Diamagnetism and the Landau bound combined

(a) A particle in the plane has H = Π² + V, where Π = p − A and ħ = 2m = 1. The field curl A is B = 3r/2 + 2, and V = r⁶/2. Enclose its lowest energy E₀ over all angular momenta.
(b) As in (a), with V = 2r⁶.

Bounds are rounded outwards (lower ones down, upper ones up). Gaps and percentages come from the rounded numbers as printed.

(a) As [Π₁, Π₂] = iB, Π² − B is a square. By the diamagnetic inequality also Π² ≥ div W − W² for any radial field W, with div W = W′ + W/r. Mixing them in shares θ and 1 − θ gives H ≥ U = V + θB + (1 − θ)(div W − W²).

θ = 1 has U = r⁶/2 + 3r/2 + 2, and so E₀ ≥ 2.

θ = 0 with W = r³/2 + r has
  U = r⁶/2 + (−r⁶/4 − r⁴ + r² + 2) = r⁶/4 − r⁴ + r² + 2
  U − 2 = r⁶/4 − r⁴ + r² = (1/4)r²(r² − 2)² ≥ 0
so E₀ ≥ 2.

θ = 3/4 with W = 2r + 1/6 has
  U = r⁶/2 + (3/4)(3r/2 + 2) + (1/4)(−4r² − 2r/3 + 143/36 + 1/(6r)) = r⁶/2 − r² + 23r/24 + 359/144 + 1/(24r)
  r(U − 11/4) = r⁷/2 − r³ + 23r²/24 − 37r/144 + 1/24 = (r − 3/4)²[(49/216)(r − 4/7)² + r⁵/2 + 3r⁴/4 + 27r³/32 + 533r²/864] + 695r³/13824 + 287r²/13824 ≥ 0
so E₀ ≥ 11/4 = 2.75.

Upper bound. Take A azimuthal, of size r²/2 + r. Radial states see the potential r⁶/2 + r⁴/4 + r³ + r². The state ψ = e^(−a²r²/2) has ⟨rⁿ⁺²⟩/⟨rⁿ⟩ = (n + 2)/(2a²) and ⟨r⟩ = √π/(2a), and kinetic energy a². So ⟨H⟩ = a² + 3/a⁶ + 1/(2a⁴) + 3√π/(4a³) + 1/a², which has a minimum near a = 1.47, and a = 3/2 gives E₀ ≤ 9/4 + 64/243 + 8/81 + 2√π/9 + 4/9 = 2971/972 + 2√π/9 < 3.451.

So 2.750 ≤ E₀ ≤ 3.451, a gap of 22% of ⟨Π²⟩ (3.13). Numerically (uncertified) E₀ ≈ 3.3984. On the same scale the lower bounds 2.000, 2.000 and 2.750 miss it by 45%, 45% and 21%, and the upper by 1.7%.

(b) θ = 1 has U = 2r⁶ + 3r/2 + 2, and so E₀ ≥ 2.

θ = 0 with W = 3r³/4 + 3r/2 has
  U = 2r⁶ + (−9r⁶/16 − 9r⁴/4 + 3r²/4 + 3) = 23r⁶/16 − 9r⁴/4 + 3r²/4 + 3
  U − 14/5 = 23r⁶/16 − 9r⁴/4 + 3r²/4 + 1/5 = (23/16)r²(r² − 1)² + (5/8)(r² − 11/20)² + 7/640 ≥ 0
so E₀ ≥ 14/5 = 2.8.

θ = 1/2 with W = r³/2 + 2r has
  U = 2r⁶ + (1/2)(3r/2 + 2) + (1/2)(−r⁶/4 − 2r⁴ − 2r² + 4) = 15r⁶/8 − r⁴ − r² + 3r/4 + 3
  U − 3 = 15r⁶/8 − r⁴ − r² + 3r/4 = r²(r − 3/4)²(15r²/8 + 45r/16 + 277/128) + (213/128)r(r − 2/3)² + 3r²/2048 + r/96 ≥ 0
so E₀ ≥ 3.

Upper bound. Take A azimuthal, of size r²/2 + r. Radial states see the potential 2r⁶ + r⁴/4 + r³ + r². The state ψ = e^(−a²r²/2) has ⟨rⁿ⁺²⟩/⟨rⁿ⟩ = (n + 2)/(2a²) and ⟨r⟩ = √π/(2a), and kinetic energy a². So ⟨H⟩ = a² + 12/a⁶ + 1/(2a⁴) + 3√π/(4a³) + 1/a², which has a minimum near a = 1.65, and a = 5/3 gives E₀ ≤ 25/9 + 8748/15625 + 81/1250 + 81√π/500 + 9/25 < 4.05.

So 3.00 ≤ E₀ ≤ 4.05, a gap of 31% of ⟨Π²⟩ (3.40). Numerically (uncertified) E₀ ≈ 3.945. On the same scale the lower bounds 2.00, 2.80 and 3.00 miss it by 57%, 34% and 28%, and the upper by 3.1%.